Certified correlations of the spin-½ XXZ bond-alternating chain with a field along x and a Dzyaloshinskii–Moriya term

Each cell n ∈ ℤ has spins aₙ and bₙ of length ½ (ħ = 1), and

H = Σₙ [aˣₙbˣₙ + aʸₙbʸₙ + 2 aᶻₙbᶻₙ + 0.25 (bˣₙaˣₙ₊₁ + bʸₙaʸₙ₊₁ + aᶻₙbˣₙ − aˣₙbᶻₙ) + 0.5 bᶻₙaᶻₙ₊₁ − 0.5 (aˣₙ + bˣₙ)].

Bound the mean of O = aˣₙbˣₙ + aʸₙbʸₙ, averaged over n, in every ground state, and then other correlations.

Bounds are rounded outwards (lower ones down, upper ones up). Widths come from the printed bounds.

The spectrum of O runs from −0.5 to 0.5. A matrix-product state of bond dimension χ = 16 has energy at most U = −1.02542 per cell. A ground state of H is a trial state for H + tΣₙO, so if that operator's energy is at least L(t), then t⟨O⟩ ≥ L(t) − U.

For t = 2, that operator is the sum of the translates of

K = 3 (aˣ₁bˣ₁ + aʸ₁bʸ₁) + 2 aᶻ₁bᶻ₁ + 0.25 (bˣ₁aˣ₂ + bʸ₁aʸ₂) + 0.5 bᶻ₁aᶻ₂ − 0.5 aˣ₁ − 0.5 bˣ₁ + 0.25 (aᶻ₁bˣ₁ − aˣ₁bᶻ₁).

The lowest of the 8 levels of K is −2.0179. So ⟨O⟩ ≥ (−2.018 + 1.02542)/2 ≥ −0.497.

For t = −0.25, take

K = 0.375 (aˣ₁bˣ₁ + aʸ₁bʸ₁) + 0.375 (aˣ₂bˣ₂ + aʸ₂bʸ₂) + aᶻ₁bᶻ₁ + aᶻ₂bᶻ₂ + 0.25 (bˣ₁aˣ₂ + bʸ₁aʸ₂) + 0.5 bᶻ₁aᶻ₂ − 0.24 aˣ₁ − 0.26 aˣ₂ − 0.26 bˣ₁ − 0.24 bˣ₂ + 0.125 (aᶻ₁bˣ₁ − aˣ₁bᶻ₁) + 0.125 (aᶻ₂bˣ₂ − aˣ₂bᶻ₂).

The lowest of the 16 levels of K is −0.9229. So ⟨O⟩ ≤ (−0.923 + 1.02542)/(−0.25) ≤ −0.409.

Averaged over translations, any state's density matrix on the consecutive sites a₁, b₁, a₂, b₂, a₃, b₃, a₄ (written a₁…a₄) has equal marginals on its first and last five spins. Minimizing the energy over all such matrices, at round values of t picked with hindsight from the optimization below, gives:

t | L(t) | ⟨O⟩
−0.1 | −0.97851 | ≤ −0.4691
−0.05 | −1.00194 | ≤ −0.4696
−0.02 | −1.016098 | ≤ −0.4661
0.02 | −1.035095 | ≥ −0.4838
0.05 | −1.04942 | ≥ −0.4800
0.1 | −1.07339 | ≥ −0.4797

With t optimized for each side (in places only coarsely), and shown rounded, the interval closes as follows. Each row rests on separate certificates, which are not printed. Widths are fractions of the operator's spectral range.

best cluster tried of each length, by L(0) | L(0) | best t found (lower, upper) | ⟨O⟩ | width | time
a₁b₁a₂ | −1.041 | 1.72, −0.316 | −0.495 to −0.383 | 11% | 0.02 s
a₁…b₂ | −1.036 | 1.5, −0.334 | −0.495 to −0.421 | 7.4% | 0.03 s
a₁…a₃ | −1.02661 | 0.246, −0.14 | −0.485 to −0.458 | 2.7% | 0.05 s
a₁…b₃ | −1.0265 | 0.23, −0.136 | −0.485 to −0.460 | 2.5% | 0.1 s
a₁…a₄ | −1.02559 | 0.057, −0.06074 | −0.4797 to −0.4699 | 0.98% | 2 s

Without any U, a₁…a₄ allows −0.5 to 0.5; with U = −0.726 (χ = 1), −0.5 to 0.040; with U = −1.0224 (χ = 2), −0.492 to −0.448.

The same method bounds other means. The last two columns, from the density matrix that gives L(0) and from the trial state, are uncertified.

operator | spectral range | proved on a₁…a₄ | width | at L(0) | trial state
aˣₙbˣₙ + aʸₙbʸₙ | 1 | −0.4797 to −0.4699 | 0.98% | −0.4750 | −0.4753
aᶻₙbᶻₙ | 0.5 | −0.2441 to −0.2412 | 0.58% | −0.2427 | −0.2427
bˣₙaˣₙ₊₁ + bʸₙaʸₙ₊₁ | 1 | −0.030 to −0.017 | 1.3% | −0.024 | −0.024
bᶻₙaᶻₙ₊₁ | 0.5 | −0.047 to −0.035 | 2.4% | −0.041 | −0.040
aˣₙ | 1 | −0.001 to 0.023 | 2.4% | 0.011 | 0.011
aᶻₙbˣₙ − aˣₙbᶻₙ | 1 | −0.121 to −0.097 | 2.4% | −0.109 | −0.110
aˣₙbˣₙ | 0.5 | −0.2372 to −0.2314 | 1.2% | −0.2344 | −0.2346
aʸₙbʸₙ | 0.5 | −0.2426 to −0.2382 | 0.88% | −0.2405 | −0.2407
bˣₙaˣₙ₊₁ | 0.5 | −0.0162 to −0.0086 | 1.5% | −0.0124 | −0.0124

These averages over n have consequences. The spins aₙ and bₙ are entangled for at least some n, as −0.4699 < −0.25, the limit for separable states. The sign of ⟨aˣₙ⟩ stays open.